Weighted cluster bounds for the t–Jz model on the simple cubic lattice at n = 2/5

Spin-½ electrons move on an infinite three-dimensional lattice, and the operators c are projected so that no site is doubly occupied. The bond vectors, in the lattice basis, are (1,0,0), (0,1,0), (0,0,1). Each site has six bonds.

  H = Σ_bonds [−t T_ij + Jz(Sᶻ_i Sᶻ_j − (1/4) n_i n_j)],

with T_ij = Σ_σ (c†_iσ c_jσ + h.c.), n_i = n_i↑ + n_i↓ and S_i the spin at i. Here t = 1 and Jz = 0.3. There are n = 2/5 electrons per site, with any magnetization, and e is the ground-state energy per site. How well do clusters of 2 to 10 sites bound e from below?

Bounds are rounded outwards (lower ones down, upper ones up), and a tiny safety margin can shift even round values. Unless stated otherwise, gaps and percentages come from the printed numbers.

Single bonds. First write H as a sum of two-site operators h.
  3 per cell: h = −T_12 + 0.3 Sᶻ_1 Sᶻ_2 − 0.075 n_1 n_2. With N = 0 to 2 electrons the lowest levels are 0, −1 and −0.15.
A bond holds N = 4/5 on average, and the cheapest mixture has N = 0 and 1, with weights 1/5 and 4/5, so e ≥ 3 × [1/5 × (0) + 4/5 × (−1)] = −2.4000.

Upper bounds come from trial states. Uncorrelated sites, filled at random, have energy −0.036. A Fermi sea with one fixed spin direction on each site (a net spin of 0.20 per site) gives e ≤ −0.9965. Separate rods holding 2/3 of the bonds, in matrix-product states of bond dimension 50, give e ≤ −0.8776. A gap is the distance from a lower bound to −0.9965, relative to the energy −0.036 + 0.9965 = 0.9605 gained over the uncorrelated sites.

Anderson's clusters. Averaging a ground state over the lattice's symmetries keeps its energy and gives equivalent terms equal means. So if a cluster operator h has the same total coefficient, for each type of term, as one cell of H − μ Σ n_i, then e − 0.4μ = ⟨h⟩, which is at least the lowest level λ of h over all sectors of particle number and Sᶻ. Each bound has its own best μ, and a cluster's means refer to a mixture of the lowest states of h with the right density. The table gives the lower bound on e when each total is shared equally, and when the shares are optimized. Sites are named by position, so 100 is the site at (1,0,0).
row | sites | shape | bonds | largest sector | equal weights | optimized | gap | seconds
(a) | 000 001 010 | path | 2 | 6 | −2.1445 | −2.0970 | 115% | <0.1
(b) | 000 001 010 011 | 4-ring | 4 | 12 | −1.9070 | −1.9070 | 95% | <0.1
(c) | 000 001 010 100 | star | 3 | 12 | −1.9387 | −1.8917 | 93% | <0.1
(d) | 000 001 010 011 100 | 4-ring, one dangling site | 5 | 30 | −1.9641 | −1.8917 | 93% | 0.2
(e) | 001 010 011 012 021 | star | 4 | 30 | −1.8943 | −1.8451 | 88% | 0.1
(f) | 000 001 010 011 100 101 | two 4-rings | 7 | 90 | −1.7735 | −1.7315 | 77% | 0.2
(g) | 001 010 011 012 021 111 | star | 5 | 90 | −1.7071 | −1.6622 | 69% | 0.1
(h) | 000 001 010 011 100 101 110 | three 4-rings | 9 | 210 | −1.6245 | −1.6170 | 65% | 0.3
(i) | 011 101 110 111 112 121 211 | star | 6 | 210 | −1.5684 | −1.5266 | 55% | 0.4
(j) | 000 001 010 011 100 101 110 111 | six 4-rings | 12 | 560 | −1.4679 | −1.4679 | 49% | 0.6
(k) | 011 012 101 110 111 112 121 211 | 4-ring, four dangling sites | 8 | 560 | −1.6698 | −1.5149 | 54% | 2
(l) | 000 001 002 010 011 100 101 110 111 | six 4-rings, one dangling site | 13 | 1680 | −1.5059 | −1.4609 | 48% | 3
(m) | 010 011 012 101 110 111 112 121 211 | two 4-rings, three dangling sites | 10 | 1680 | −1.6429 | −1.4985 | 52% | 6
(n) | 000 001 002 010 011 012 100 101 110 111 | seven 4-rings | 15 | 4200 | −1.5150 | −1.4548 | 48% | 11
(o) | 010 011 012 021 101 110 111 112 121 211 | three 4-rings, two dangling sites | 12 | 4200 | −1.5982 | −1.4556 | 48% | 13
With equal weights (d), (k), (l), (m), (n) and (o) each lose to some smaller cluster. Optimized, (l) with 9 sites beats every equal-weight row. At equal size, optimized (c) beats (b), (e) beats (d), (g) beats (f) and (i) beats (h) despite having fewer bonds.

Number the sites as listed, from 1. Row (a) has bonds 12 13. Its optimized weights, at μ = −1.19, round to
  h = −3(T_12 + T_13)/2 + 0.9(Sᶻ_1 Sᶻ_2 + Sᶻ_1 Sᶻ_3)/2 − 0.225(n_1 n_2 + n_1 n_3)/2 + n_1 + 0.19(n_2 + n_3)/2.
With 0, 1, 2, … electrons the lowest levels are about 0.00, −1.622, −1.618, 0.74. The proved minimum gives e ≥ −1.6216 − 1.19 × 0.4 = −2.0976. A separate certificate, not shown, has less rounded coefficients, and its own minimum over all particle numbers gives −2.0970.

Row (f) has bonds 12 13 15 24 26 34 56. Its optimized weights, at μ = −0.7, round to
  h = −0.6 T_12 − 1.94(T_13 + T_15 + T_24 + T_26)/4 − 0.46(T_34 + T_56)/2 − 1.09 Sᶻ_1 Sᶻ_2 + 2.59(Sᶻ_1 Sᶻ_3 + Sᶻ_1 Sᶻ_5 + Sᶻ_2 Sᶻ_4 + Sᶻ_2 Sᶻ_6)/4 − 0.6(Sᶻ_3 Sᶻ_4 + Sᶻ_5 Sᶻ_6)/2 − 0.09 n_1 n_2 − 0.035(n_1 n_3 + n_1 n_5 + n_2 n_4 + n_2 n_6)/4 − 0.1(n_3 n_4 + n_5 n_6)/2 + 0.57(n_1 + n_2)/2 + 0.13(n_3 + n_4 + n_5 + n_6)/4.
The levels are about 0.00, −0.94, −1.451, −1.453, −1.404, −1.07, −0.60. The proved minimum gives e ≥ −1.4529 − 0.7 × 0.4 = −1.7329. A separate certificate with less rounded coefficients gives −1.7315.

Row (g) has bonds 13 23 34 35 36. Its optimized weights, at μ = −0.23, round to
  h = −3(T_13 + T_23 + T_34 + T_35 + T_36)/5 + 0.9(Sᶻ_1 Sᶻ_3 + Sᶻ_2 Sᶻ_3 + Sᶻ_3 Sᶻ_4 + Sᶻ_3 Sᶻ_5 + Sᶻ_3 Sᶻ_6)/5 − 0.225(n_1 n_3 + n_2 n_3 + n_3 n_4 + n_3 n_5 + n_3 n_6)/5 − 0.46(n_1 + n_2 + n_4 + n_5 + n_6)/5 + 0.69 n_3.
The levels are about 0.00, −1.10, −1.570, −1.570, −1.567, −1.549, −0.22. The proved minimum gives e ≥ −1.5705 − 0.23 × 0.4 = −1.6625. A separate certificate with less rounded coefficients gives −1.6622.

Row (l) has bonds 12 14 16 23 25 27 45 48 59 67 68 79 89. In its certificate, at μ = −0.93, h is the sum over rows of the coefficient times the average of the operators.
operators | equal share | mean at equal shares (uncertified) | optimized coefficient, rounded
T_ij, total −3:
  T_12, T_25, T_27 | 3/13 | 0.41 | −0.78
  T_14, T_16, T_45, T_59, T_67, T_79 | 6/13 | 0.48 | −1.47
  T_23 | 1/13 | 0.73 | −0.05
  T_48, T_68, T_89 | 3/13 | 0.52 | −0.7
Sᶻ_i Sᶻ_j, total 0.9:
  Sᶻ_1 Sᶻ_2, Sᶻ_2 Sᶻ_5, Sᶻ_2 Sᶻ_7 | 3/13 | −0.02 | 0.35
  Sᶻ_1 Sᶻ_4, Sᶻ_1 Sᶻ_6, Sᶻ_4 Sᶻ_5, Sᶻ_5 Sᶻ_9, Sᶻ_6 Sᶻ_7, Sᶻ_7 Sᶻ_9 | 6/13 | −0.01 | 0.4
  Sᶻ_2 Sᶻ_3 | 1/13 | −0.003 | 0.35
  Sᶻ_4 Sᶻ_8, Sᶻ_6 Sᶻ_8, Sᶻ_8 Sᶻ_9 | 3/13 | −0.02 | −0.2
n_i n_j, total −0.225:
  n_1 n_2, n_2 n_5, n_2 n_7 | 3/13 | 0.16 | −0.035
  n_1 n_4, n_1 n_6, n_4 n_5, n_5 n_9, n_6 n_7, n_7 n_9 | 6/13 | 0.10 | −0.06
  n_2 n_3 | 1/13 | 0.05 | 0.01
  n_4 n_8, n_6 n_8, n_8 n_9 | 3/13 | 0.11 | −0.14
n_i, total 0.93:
  n_1, n_5, n_7 | 1/3 | 0.37 | 0.29
  n_2 | 1/9 | 0.51 | 0.17
  n_3 | 1/9 | 0.36 | 0.03
  n_4, n_6, n_9 | 1/3 | 0.40 | 0.3
  n_8 | 1/9 | 0.41 | 0.14
The levels are about 0.00, −0.63, −1.087, −1.089, −1.090, −1.090, −1.01, −0.65, −0.19, 0.38. The proved minimum gives e ≥ −1.0900 − 0.93 × 0.4 = −1.4620. A separate certificate with less rounded coefficients gives −1.4609. Equal weights let ⟨T_23⟩ exceed ⟨T_12⟩ by 0.32, and the optimum brings both to about 0.47.

Reweighting (l) gains 0.0450, or 8.8% of its gap at equal weights. By the unrounded bounds of separate runs, reweighting only T_ij gives 58% of that gain, only n_i n_j gives 39%, only n_i gives 27% and only Sᶻ_i Sᶻ_j gives 18%. Reweighting all but T_ij gives 77%, all but n_i n_j gives over 99%, all but n_i gives 93% and all but Sᶻ_i Sᶻ_j gives 96%.

The gap 0.4644 of (l) splits among the terms of H by the difference of their uncertified means:
term | coefficient per site | mean in the bound | in the best trial state | part of the gap
T_ij | −3 | 0.474 | 0.322 | 0.456
Sᶻ_i Sᶻ_j | 0.9 | −0.014 | 0.000 | 0.013
n_i n_j | −0.225 | 0.112 | 0.134 | −0.005

Result: −1.4548 ≤ e ≤ −0.9965, a gap of 48%. The lower bound comes from row (n), by a separate certificate that is not shown.